Quantum Max Cut on a graph with 7 vertices and 12 edges

On 7 qubits, hᵢⱼ = (1 − SWAPᵢⱼ)/2 projects on a singlet. Bound the top eigenvalue λ of Σ hᵢⱼ over the 12 edges 1–2, 1–5, 2–3, 2–6, 3–4, 3–7, 4–5, 4–6, 4–7, 5–6, 5–7, 6–7.

Bounds are rounded outwards (lower ones down, upper ones up). Percentages come from the printed bounds, and the share of λ that the matching achieves is rounded down.

Any state's score bounds λ from below. A maximum cut, {1,3,6,7} | {2,4,5}, misses 3–7, 4–5, 6–7, and scores 9/2 as a product state. Singlets on the matching 2–6, 3–7, 4–5 leave 1/4 on the other edges, and score 3 + 9/4 = 5.25.

From above, a star of d edges has Σh ≤ (d+1)/2, so the positive parts of 2⟨h⟩ − 1 form a fractional matching. Its dual, yᵢ + yⱼ ≥ 1 with y = 1/2 on every vertex, gives λ ≤ (12 + 3.5)/2 = 7.75.

Squares of Hermitian operators are nonnegative, and expand by h² = h and {hᵢⱼ, hᵢₖ} = (hᵢⱼ + hᵢₖ − hⱼₖ)/2. Images are under (4 7).
  (3 − 2(h₁₂ + h₁₅))² = 9 − 6(h₁₂ + h₁₅) − 2h₂₅, weight 15
  (2 − (h₁₂ + h₂₃ + h₂₆))² = 4 − 2(h₁₂ + h₂₃ + h₂₆) − 0.5(h₁₃ + h₁₆ + h₃₆), weight 55
  (9 − 3h₂₃ − 5(h₃₄ + h₃₇))² = 81 − 30h₂₃ − 45(h₃₄ + h₃₇) − 7.5(h₂₄ + h₂₇) − 12.5h₄₇, weight 3
  (2 − (h₃₄ + h₄₅ + h₄₆ + h₄₇))² = 4 − 1.5(h₃₄ + h₄₅ + h₄₆ + h₄₇) − 0.5(h₃₅ + h₃₆ + h₃₇ + h₅₆ + h₅₇ + h₆₇), weight 33, 2 images
  (6 − 3(h₁₅ + h₄₅ + h₅₇) − 2h₅₆)² = 36 − 15(h₁₅ + h₄₅ + h₅₇) − 11h₅₆ − 4.5(h₁₄ + h₁₇ + h₄₇) − 3(h₁₆ + h₄₆ + h₆₇), weight 7
  (8 − 3(h₂₆ + h₅₆) − 4(h₄₆ + h₆₇))² = 64 − 22.5(h₂₆ + h₅₆) − 28(h₄₆ + h₆₇) − 6(h₂₄ + h₂₇ + h₄₅ + h₅₇) − 4.5h₂₅ − 8h₄₇, weight 4
The weighted sum is ≥ 0, with constant 15×9 + 55×4 + 3×81 + 2×33×4 + 7×36 + 4×64 = 1370. Dropping non-edges, each coefficient of −h should reach 200:
  1–2: 15×6 + 55×2 = 200
  1–5: 15×6 + 7×15 = 195, short by 5
  2–3: 55×2 + 3×30 = 200
  2–6: 55×2 + 4×22.5 = 200
  3–4, 3–7: 3×45 + 33×1.5 + 33×0.5 = 201
  4–5, 5–7: 33×1.5 + 33×0.5 + 7×15 + 4×6 = 195, short by 5 each
  4–6, 6–7: 33×1.5 + 33×0.5 + 7×3 + 4×28 = 199, short by 1 each
  4–7: 3×12.5 + 2×33×1.5 + 7×4.5 + 4×8 = 200
  5–6: 2×33×0.5 + 7×11 + 4×22.5 = 200
Since h ≤ 1, λ ≤ (1370 + 17)/200 = 6.935.

Diagonalization certifies 6.24442 ≤ λ ≤ 6.24443. Measured from the lower end, the stars are 24% off and these squares 11%. At level k of a hierarchy, a semidefinite program finds the best sum of squares of degree-k polynomials in Paulis or swaps:
  Pauli level 1 (16 moments): λ ≤ 8.3256, 33% off
  swap level 1 (81 moments): λ ≤ 6.4342, 3.0% off
  Pauli level 2 (81 moments): λ ≤ 6.3507, 1.7% off
  swap level 2 (141 moments, 0.6 s): λ ≤ 6.24443, <0.001% off

Uncertified ⟨h⟩ at swap level 1 (in brackets, the top eigenstate), for one edge of each symmetry class: 0.60 (0.41) on 1–2, 0.70 (0.75) on 1–5, 0.58 (0.65) on 2–3, 0.69 (0.77) on 2–6, 0.64 (0.65) on 3–4, 0.50 (0.51) on 4–5, 0.56 (0.52) on 4–6, 0.15 (0.00) on 4–7, 0.30 (0.32) on 5–6. The relaxation puts 7.772 on the 21 pairs within {1…7}, where a total spin ≥ 1/2 allows (7 − 1)(7 + 3)/8 = 7.5. That constraint alone gives 6.2735, closing 85% of the gap.

Total spin 7/2 scores 0. For each lower total spin S, the top eigenvalue, and its bound from swap level 1 with ⟨hS²⟩ = S(S+1)⟨h⟩ imposed:
  S = 5/2, irrep [6,1], dimension 7 − 1 = 6: x/2 ≈ 2.907, where x³ − 11x² + 36x − 34 = 0; bound 2.907
  S = 3/2, irrep [5,2], dimension 21 − 7 = 14: 4.940; bound 5.013
  S = 1/2, irrep [4,3], dimension 35 − 21 = 14: 6.244; bound 6.272
Only S = 1/2 has a bound reaching λ.

By the printed squares alone, the matching achieves 5.25/6.935 ≥ 75.7% of λ.